Ising model on the bcc lattice, with J₁, J₃, J₄ and J₆

The infinite bcc lattice consists of the integer points (x, y, z) with all three coordinates even or all odd, with metric R² = x² + y² + z². Each site has a spin σ = ±1, and H = Σ J σᵢσⱼ, counting each pair once, with couplings labelled by symmetry class.

class | R² | example | pairs per site
1 | 3 | (0,0,0) to (1,1,1) | 4
3 | 8 | (0,0,0) to (2,2,0) | 6
4 | 11 | (0,0,0) to (3,1,1) | 12
6 | 16 | (0,0,0) to (4,0,0) | 3

Bound the ground-state energy per site, E₀, for (J₁, J₃, J₄, J₆) = (−4, 1, −1, 1), (−5, 1, 1, −1) and (6, 1, −2, −1).

With spatial averages C = ⟨σᵢσⱼ⟩, the energy per site is E = 4J₁C₁ + 6J₃C₃ + 12J₄C₄ + 3J₆C₆. An inequality that holds in every state of a small cluster can be averaged over all the cluster's symmetry images. That makes it a linear constraint on these moments in any configuration, periodic or not. Below, a, b, c, … are the values on a cluster's sites, in order, and brackets give the classes of their pairs. Each step adds a constraint that the last optimum violates, and minimizes E again. The steps were picked from a wider search, with the final certificate known.

For (−4, 1, −1, 1), E = −16C₁ + 6C₃ − 12C₄ + 3C₆. Term by term, E ≥ −37 at the moments (C₁, C₃, C₄, C₆) = (1, −1, 1, −1).
On the triangle a (0,0,0), b (2,2,0), c (1,1,1) [ac, bc in class 1; ab in 3], ⟨(a+b−c)²⟩ = 3 − 4C₁ + 2C₃ ≥ 1, as the sum is odd, so L₁ = 1 − 2C₁ + C₃ ≥ 0. It was −2 at the last optimum; now linear programming gives E ≥ −25 at (1, 1, 1, −1).
On the right triangle a (−2,0,0), b (2,0,0), c (0,2,0) [ac, bc in 3; ab in 6], (a+b−c)² ≥ 1 gives L₂ = 1 − 2C₃ + C₆ ≥ 0. It was −2; now E ≥ −23 at (1/2, 0, 1, −1).
On (0,0,0), (3,1,1), (1,3,1) [bc in 3; ab, ac in 4], (b+c−a)² ≥ 1 gives L₃ = 1 + C₃ − 2C₄ ≥ 0. It was −1; now E ≥ −19 at (1, 1, 1, 1).
The certificate is E + 19 = 8L₁ + 3L₂ + 4L₃ + 4(1 − C₄), in which no term is negative. From above, a search of periodic cells suggests σ = +1 everywhere. Per cell 0 of 4, 0 of 6, 0 of 12 and 0 of 3 pairs are antiparallel, which matches the optimum, so E₀ = −19.
Relative to the ordering energy (a uniformly random configuration’s energy minus this one’s), 19, the gap went 95%, 32%, 21%, 0, and dropping one constraint reopens it to 32% (L₁), 32% (L₂) or 21% (L₃). For general couplings the multipliers are −2J₁ on L₁, 3J₆ on L₂, 2J₁ + 6J₃ + 6J₆ on L₃ and −4J₁ − 12J₃ − 12J₄ − 12J₆ on (1 − C₄). Varying J₃ alone, the proof holds for 1/3 ≤ J₃ ≤ 4/3.

For (−5, 1, 1, −1), E = −20C₁ + 6C₃ + 12C₄ − 3C₆. With L₁ to L₃, E ≥ −29 at (1, 1, −1, 1).
On (0,0,0), (4,0,0), (1,1,1) [ac in 1; bc in 4; ab in 6], (b+c−a)² ≥ 1 gives L₄ = 1 − C₁ + C₄ − C₆ ≥ 0. It was −2; now E ≥ −21 at (3/5, 1/5, −1, −3/5).
On (−2,0,0), (0,2,0), (1,1,1) [bc in 1; ab in 3; ac in 4], (a−b+c)² ≥ 1 gives L₅ = 1 − C₁ − C₃ + C₄ ≥ 0. It was −4/5; now E ≥ −59/3 at (1/3, −1/3, −1, −1/3).
On the sites of L₃, (a+b+c)² ≥ 1 gives L₆ = 1 + C₃ + 2C₄ ≥ 0. It was −4/3; now E ≥ −16 at (1/2, 0, −1/2, 0).
On a (1,−1,−1), b (−2,0,0), c (0,0,0), d (2,0,0), e (1,1,1) [ac, ad, ce, de in 1; bc, cd in a further class 2, with R² = 4; ae in 3; ab, be in 4; bd in 6], ⟨(a+b−c−d+e)²⟩ = 5 − 8C₁ + 2C₃ + 4C₄ − 2C₆ ≥ 1, so L₇ = 2 − 4C₁ + C₃ + 2C₄ − C₆ ≥ 0. It was −1; now E ≥ −13 at (1/2, 0, −1/2, −1).
On (−2,0,0), (0,0,0), (2,0,0) [ab, bc in 2; ac in 6], (a−b+c)² ≥ 1 gives 1 + C₆ − 2C₂ ≥ 0. On a (1,1,−1), b (−2,0,0), c (0,0,0), d (0,2,0), e (1,1,1) [ac, ad, ce, de in 1; ae, bc, cd in 2; bd in 3; ab, be in 4], ⟨(a+b−c−d+e)²⟩ = 5 − 8C₁ − 2C₃ + 4C₄ + 2C₂ ≥ 1, so 2 − 4C₁ − C₃ + 2C₄ + C₂ ≥ 0. Adding these two with weights 1 and 2 cancels C₂ and leaves L₈ = 5 − 8C₁ − 2C₃ + 4C₄ + C₆ ≥ 0. It was −2; now E ≥ −61/5 at (2/5, −1/5, −2/5, −3/5).
On a (0,0,0), b (1,1,1), c (3,1,1), d (1,3,1), e (0,0,2) [ab, be in 1; ae, bc, bd in 2; cd in 3; ac, ad, ce, de in 4], ⟨(a−b+c+d+e)²⟩ = 5 − 4C₁ + 2C₃ + 8C₄ − 2C₂ ≥ 1, so 2 − 2C₁ + C₃ + 4C₄ − C₂ ≥ 0. On a (1,1,−1), b (0,0,0), c (2,0,0), d (0,2,0), e (2,2,0), f (1,1,1), g (1,1,3) [ab, ac, ad, ae, bf, cf, df, ef in 1; af, bc, bd, ce, de, fg in 2; be, cd in 3; bg, cg, dg, eg in 4; ag in 6], ⟨(b+c+d+e+g−a−f)²⟩ = 7 − 16C₁ + 4C₃ + 8C₄ − 2C₆ + 8C₂ ≥ 1, so 3 − 8C₁ + 2C₃ + 4C₄ − C₆ + 4C₂ ≥ 0. Adding these two with weights 4 and 1 cancels C₂ and leaves L₉ = 11 − 16C₁ + 6C₃ + 20C₄ − C₆ ≥ 0. It was −4; now E ≥ −11 at (1/2, 0, −1/6, −1/3).
The certificate is E + 11 = (8/5)L₁ + (14/5)L₇ + (1/10)L₈ + (3/10)L₉. Take σ = −1 only where x − z ≡ 0, 2 mod 8 (4-site cell). Per cell 4 of 16, 12 of 24, 28 of 48 and 8 of 12 pairs are antiparallel, which matches the optimum, so E₀ = −11.
Relative to the ordering energy, 11, the gap went 164%, 91%, 79%, 45%, 18%, 11%, 0, and dropping one constraint reopens it to 14% (L₁), 18% (L₇), 1.4% (L₈) or 11% (L₉). As C₄ = −1/6 − (3/10)L₁ − (1/15)L₇ − (1/120)L₈ + (7/120)L₉, any configuration within ε of E₀ has −1/6 − (3/16)ε ≤ C₄ ≤ −1/6 + (7/36)ε.

For (6, 1, −2, −1), E = 24C₁ + 6C₃ − 24C₄ − 3C₆. With L₁ to L₉, E ≥ −45 at (−1, 1, 1, 1).
On the sites of L₅, (b+c−a)² ≥ 1 gives L₁₀ = 1 + C₁ − C₃ − C₄ ≥ 0. It was −2; now E ≥ −37 at (−1, −1/3, 1/3, 1).
On the sites of L₁, (a+b+c)² ≥ 1 gives L₁₁ = 1 + 2C₁ + C₃ ≥ 0. It was −4/3; now E ≥ −27 at (−1/2, 0, 1/2, 1).
On the sites of L₄, (a−b+c)² ≥ 1 gives L₁₂ = 1 + C₁ − C₄ − C₆ ≥ 0. It was −1; now E ≥ −24 at (−1/2, 0, 1/2, 0).
On (0,0,0), (1,1,1), (2,2,2) [ab, bc in 1; ac in a further class 5, with R² = 12], (a+b+c)² ≥ 1 gives 1 + 2C₁ + C₅ ≥ 0. On a (1,1,−1), b (2,0,0), c (0,2,0), d (−1,−1,1), e (0,0,2) [ab, ac, de in 1; bc, be, ce in 3; ae, bd, cd in 4; ad in 5], ⟨(a+b+c−d−e)²⟩ = 5 + 6C₁ − 2C₃ − 6C₄ − 2C₅ ≥ 1, so 2 + 3C₁ − C₃ − 3C₄ − C₅ ≥ 0. Adding these two cancels C₅ and leaves L₁₃ = 3 + 5C₁ − C₃ − 3C₄ ≥ 0. It was −1; now E ≥ −21 at (−2/5, −1/5, 2/5, 1/5).
On a (0,0,0), b (1,1,1), c (3,1,1), d (1,3,1), e (0,0,2) [ab, be in 1; ae, bc, bd in 2; cd in 3; ac, ad, ce, de in 4], ⟨(a+b−c−d+e)²⟩ = 5 + 4C₁ + 2C₃ − 8C₄ − 2C₂ ≥ 1, so 2 + 2C₁ + C₃ − 4C₄ − C₂ ≥ 0. On a (1,1,−1), b (0,0,0), c (2,0,0), d (0,2,0), e (2,2,0), f (1,1,1), g (1,1,3) [ab, ac, ad, ae, bf, cf, df, ef in 1; af, bc, bd, ce, de, fg in 2; be, cd in 3; bg, cg, dg, eg in 4; ag in 6], ⟨(a+b+c+d+e+f−g)²⟩ = 7 + 16C₁ + 4C₃ − 8C₄ − 2C₆ + 8C₂ ≥ 1, so 3 + 8C₁ + 2C₃ − 4C₄ − C₆ + 4C₂ ≥ 0. Adding these two with weights 4 and 1 cancels C₂ and leaves L₁₄ = 11 + 16C₁ + 6C₃ − 20C₄ − C₆ ≥ 0. It was −24/5; now E ≥ −507/31 at (−16/31, 1/31, 4/31, 11/31).
On a (1,1,−1), b (−2,0,0), c (0,0,0), d (1,−1,1), e (0,2,2) [ac, cd in 1; bc in 2; ad, ce in 3; ab, ae, bd, de in 4; be in 5], ⟨(a−b+c+d−e)²⟩ = 5 + 4C₁ − 8C₄ − 2C₂ + 2C₅ ≥ 1, so 2 + 2C₁ − 4C₄ − C₂ + C₅ ≥ 0. On a (0,0,0), b (2,0,0), c (−1,1,1), d (3,1,1), e (0,2,2), f (2,2,2) [ac, bd, ce, df in 1; ab, ef in 2; ae, bf in 3; ad, bc, cf, de in 4; af, be in 5; cd in 6], ⟨(b+2d+f−a−c−e)²⟩ = 9 + 12C₁ + 4C₃ − 12C₄ − 4C₆ − 4C₂ − 4C₅ ≥ 1, so 2 + 3C₁ + C₃ − 3C₄ − C₆ − C₂ − C₅ ≥ 0. On a (1,1,−1), b (0,0,0), c (2,0,0), d (0,2,0), e (2,2,0), f (1,1,1), g (1,1,3) [ab, ac, ad, ae, bf, cf, df, ef in 1; af, bc, bd, ce, de, fg in 2; be, cd in 3; bg, cg, dg, eg in 4; ag in 6], ⟨(a+b+c+d+e+f−g)²⟩ = 7 + 16C₁ + 4C₃ − 8C₄ − 2C₆ + 8C₂ ≥ 1, so 3 + 8C₁ + 2C₃ − 4C₄ − C₆ + 4C₂ ≥ 0. Adding these three with weights 2, 2 and 1 cancels C₂ and C₅ and leaves L₁₅ = 11 + 18C₁ + 4C₃ − 18C₄ − 3C₆ ≥ 0. It was −48/31; now E ≥ −15 at (−1/2, 0, 1/6, −1/3).
The certificate is E + 15 = (1/2)L₁₁ + (1/4)L₁₃ + (3/8)L₁₄ + (7/8)L₁₅. Take σ = −1 only where 3x − z ≡ 0, 2 mod 8 (4-site cell). Per cell 12 of 16, 12 of 24, 20 of 48 and 8 of 12 pairs are antiparallel, which matches the optimum, so E₀ = −15.
Relative to the ordering energy, 15, the gap went 200%, 147%, 80%, 60%, 40%, 9.0%, 0, and dropping one constraint reopens it to 4.0% (L₁₁), 1.1% (L₁₃), 5.7% (L₁₄) or 9.0% (L₁₅). The simpler choice of σ = −1 only where x ≡ 0 mod 2 (2-site cell, B2 order) has moments (−1, 1, −1, 1), so the certificate's nonzero terms are L₁₄ = 20 and L₁₅ = 12, and it lies (3/8)·20 + (7/8)·12 = 18 above the lower bound.

The searches whose results were kept took 1 s.